3 bosons with Coulomb and linear forces in 2D

In the 2D continuum (ħ = 1), 3 bosons have H = Σ pᵢ²/2 + Σ (−1/rᵢⱼ + rᵢⱼ/10), with 3 pairs. Bound the lowest energy E at zero total momentum.

Final and intermediate bounds are rounded outwards (lower ones down, upper ones up), with their coefficients rounded in the safe direction. Gaps come from the printed numbers.

1. Hall and Post's identity. At zero total momentum Σ pᵢ² = Σ (pᵢ − pⱼ)²/3, so H is 2/3 of a sum over pairs of h = −∇² − 3/(2r) + 0.15r.

2. A Coulomb envelope. Positive powers of r are convex in 1/r, so they lie above their tangents, and −∇² − g/r ≥ −g²/(2ℓ + 1)² at angular momentum ℓ.
Touching at r = 0.3, h ≥ −∇² + 0.09 − 1.5135/r ≥ 0.09 − 1.5135²/1 ≥ −2.2007.
So E ≥ 2(−2.2007) ≥ −4.402.

3. Local energies. If φu > 0 and Q = r(h − ε)(φu)/φ ≥ 0, then h ≥ ε at that angular momentum, by Barta's inequality. The polynomial u is the series solution of Q = 0, cut off and rounded down.
ε = −2.172, φ = exp(−1.7r): Q = −ru″ − (1 − 3.4r)u′ + (0.2 − 0.718r + 0.15r²)u.
Then u = 1 + 0.2r gives Q ≥ 0.002r + 0.0064r² + 0.03r³ ≥ 0.
ε = −2.157, φ = exp(−1.9r): Q = −ru″ − (1 − 3.8r)u′ + (0.4 − 1.453r + 0.15r²)u.
Then u = 1 + 0.4r + 0.056r² gives Q ≥ 0.003r + 0.0168r² − 0.0214r³ + 0.0084r⁴ ≥ 0, as 0.0214² ≤ 4·0.0168·0.0084.
The first polynomial gives E ≥ 2(−2.172) = −4.344, and the last E ≥ 2(−2.157) = −4.314.

4. A trial state. With all 3 in exp(−r²/2), the relative motion has the oscillator energy 2, half of it kinetic, and Σ⟨1/rᵢⱼ⟩ = 3·√(π/2) ≥ 3.7599 and Σ⟨rᵢⱼ⟩ = 3·√(π/2) ≤ 3.7600.

5. The upper bound. Stretching that state by t gives ⟨H⟩ ≤ 1/t² − 3.7599/t + 0.376t. At t = 0.52, E ≤ −3.336.

Result: −4.314 ≤ E ≤ −3.336. Relative to the trial state's kinetic energy, 1/0.52² ≈ 3.70, the gaps are 28.8% (Coulomb envelope), 27.2% (first polynomial) and 26.4% (last polynomial). The pair's numerical solution, which guided each ε, would give −4.303 (uncertified).

Second case. 3 bosons have H = Σ pᵢ²/2 + Σ (−1/rᵢⱼ + rᵢⱼ/4), with 3 pairs.

1. Hall and Post's identity. At zero total momentum Σ pᵢ² = Σ (pᵢ − pⱼ)²/3, so H is 2/3 of a sum over pairs of h = −∇² − 3/(2r) + 3r/8.

2. A Coulomb envelope.
Touching at r = 0.3, h ≥ −∇² + 0.225 − 1.53375/r ≥ 0.225 − 1.53375²/1 ≥ −2.1274.
So E ≥ 2(−2.1274) ≥ −4.255.

3. Local energies.
ε = −2.04, φ = exp(−1.9r): Q = −ru″ − (1 − 3.8r)u′ + (0.4 − 1.57r + 0.375r²)u.
Then u = 1 + 0.4r gives Q ≥ 0.11r − 0.253r² + 0.15r³ ≥ 0, as 0.253² ≤ 4·0.11·0.15.
ε = −2.015, φ = exp(−2.1r): Q = −ru″ − (1 − 4.2r)u′ + (0.6 − 2.395r + 0.375r²)u.
Then u = 1 + 0.6r + 0.121r² gives Q ≥ 0.001r + 0.027r² − 0.06480r³ + 0.04537r⁴ ≥ 0, as 0.06480² ≤ 4·0.027·0.04537.
The first polynomial gives E ≥ 2(−2.04) = −4.08, and the last E ≥ 2(−2.015) = −4.03.

4. A trial state. As in the last case.

5. The upper bound. Stretching that state by t gives ⟨H⟩ ≤ 1/t² − 3.7599/t + 0.94t. At t = 0.5, E ≤ −3.049.

Result: −4.03 ≤ E ≤ −3.049. Relative to the trial state's kinetic energy, 1/0.5² = 4.00, the gaps are 30.15% (Coulomb envelope), 25.8% (first polynomial) and 24.5% (last polynomial). The pair's numerical solution would give −4.018 (uncertified).

Third case. 3 bosons have H = Σ pᵢ²/2 + Σ (−1/rᵢⱼ + rᵢⱼ), with 3 pairs.

1. Hall and Post's identity. At zero total momentum Σ pᵢ² = Σ (pᵢ − pⱼ)²/3, so H is 2/3 of a sum over pairs of h = −∇² − 3/(2r) + 3r/2.

2. A Coulomb envelope.
Touching at r = 0.3, h ≥ −∇² + 0.9 − 1.635/r ≥ 0.9 − 1.635²/1 ≥ −1.7733.
So E ≥ 2(−1.7733) ≥ −3.547.

3. Local energies.
ε = −1.46, φ = exp(−2.2r): Q = −ru″ − (1 − 4.4r)u′ + (0.7 − 3.38r + 1.5r²)u.
Then u = 1 + 0.7r gives Q ≥ 0.19r − 0.866r² + 1.05r³ ≥ 0, as 0.866² ≤ 4·0.19·1.05.
ε = −1.39, φ = exp(−2.7r): Q = −ru″ − (1 − 5.4r)u′ + (1.2 − 5.9r + 1.5r²)u.
Then u = 1 + 1.2r + 0.505r² gives Q ≥ 0.48r² − 1.180r³ + 0.7575r⁴ ≥ 0, as 1.180² ≤ 4·0.48·0.7575.
ε = −1.363, φ = exp(−3r): Q = −ru″ − (1 − 6r)u′ + (1.5 − 7.637r + 1.5r²)u.
Then u = 1 + 1.5r + 0.9032r² + 0.2486r³ gives Q ≥ 0.0002r + 0.0003r² + 0.19996r³ − 0.54376r⁴ + 0.3729r⁵ ≥ 0, as 0.54376² ≤ 4·0.19996·0.3729.
The first polynomial gives E ≥ 2(−1.46) = −2.92, and the last E ≥ 2(−1.363) = −2.726.

4. A trial state. As in the last case.

5. The upper bound. Stretching that state by t gives ⟨H⟩ ≤ 1/t² − 3.7599/t + 3.76t. At t = 0.44, E ≤ −1.725.

Result: −2.726 ≤ E ≤ −1.725. Relative to the trial state's kinetic energy, 1/0.44² ≈ 5.17, the gaps are 35.2% (Coulomb envelope), 23.1% (first polynomial) and 19.4% (last polynomial). The pair's numerical solution would give −2.709 (uncertified).